The spin of five strongly repelling electrons on a nine-dot piece of the triangular lattice

The dots, with one orbital each, lie on a triangular grid:

 1   2   3
   4   5   6
     7   8   9

The 16 nearest-neighbour bonds are 1–2–3, 4–5–6, 7–8–9, 1–4, 2–4, 2–5, 3–5, 3–6, 4–7, 5–7, 5–8, 6–8 and 6–9. The Hamiltonian is H = −t Σ hᵢⱼ + U Σ nᵢ↑nᵢ↓, where hᵢⱼ = Σσ (c†ᵢσ cⱼσ + h.c.) hops along a bond. Here t = 1, so energies are in units of t.

This finite Hubbard model holds five electrons, and E(S) is its lowest energy with total spin S. Which spin does the ground state have at large U, and from which U on can that be proved?

Each U that suffices for the proof is rounded up, as are bounds marked ≤. Ratios come from the printed numbers.

The one-electron levels are −3.8951, −2, −1, −0.3973, 1 (twice), 1.2924 and 2 (twice). The fully polarized state fills the lowest five, for an energy of −6.2924 at any U. Let T be the hopping, P project on states with no doubly occupied dot, and Q = 1 − P. At U = ∞ only PTP is left.

S | multiplets in P | in Q | lowest of T | lowest of PTP
1/2 | 630 | 1260 | −12.7902 | −8.0741
3/2 | 504 | 504 | −11.1875 | −7.8481
5/2 | 126 | 0 | −6.2924 | −6.2924

The doublet wins at U = ∞, and since that state feels no repulsion, its energy E* ≈ −8.0741 is an upper bound at every U. For another spin, let γ be the height of PTP above E*, and κ the depth of T below E*, so that Q(H − E*)Q ≥ U − κ. With B = QTP, the Schur complement shows that this spin lies above E* once U > κ + ‖B(PTP − E*)⁻¹B†‖, and more crudely once U > κ + ‖B‖²/γ. For S = 3/2 the crude value is about 3.1134 + 19.58/0.2260. Keeping all of QHQ gives the exact U at which the spin passes E*. Each value is rounded up and verified (0.7 s in all), and covers every larger U. S = 5/2 has no states in Q, and stays above E*.

S | κ | γ | ‖B‖² | U that suffices: crude | with the resolvent | with all of QHQ
3/2 | 3.1134 | 0.2260 | 19.58 | 89.8 | 80.8 | 74.5

So the ground state is a doublet for every U ≥ 74.5. The crude test asks for 1.21 times that, and the resolvent for 1.08 times. The doublet's own energy is lower at finite U, and an upper bound found at one U holds for all smaller U. Using it in place of E* extends the proof a step at a time.

from U | E(1/2) ≤ | first other spin to reach it | proved down to U
74.5 | −8.3655 | 3/2 | 30.7
30.7 | −8.7461 | 3/2 | 16.1
16.1 | −9.2521 | 3/2 | 8.73
8.73 | −9.9399 | 3/2 | 4.12
4.12 | −10.9108 | 3/2 | 0.7
0.7 | −12.3599 | none | 0

Together these prove S = 1/2 for all U ≥ 0. Uncertified values of E(S) − E*, for the spins that depend on U, are:

U | S = 1/2 | S = 3/2
2 | −3.623 | −2.400
5 | −2.590 | −1.693
10 | −1.698 | −1.056
20 | −0.982 | −0.525
50 | −0.427 | −0.104
100 | −0.219 | 0.056
200 | −0.111 | 0.140

Other electron numbers N < 9 go the same way, where no spin has over 2600 multiplets.

N | E* | other S | κ | γ | ‖B‖² | U with the resolvent | with all of QHQ
2 | −6.6476 (S = 0) | 1 | −0.7525 | 0.7525 | 0.00 | 0 | 0
3 | −7.8834 (S = 1/2) | 3/2 | −0.9883 | 0.9883 | 0.00 | 0 | 0
4 | −8.2566 (S = 0) | 1 | 2.5336 | 0.1326 | 19.35 | 110 | 103
4 | the same | 2 | −0.9642 | 0.9642 | 0.00 | 0 | 0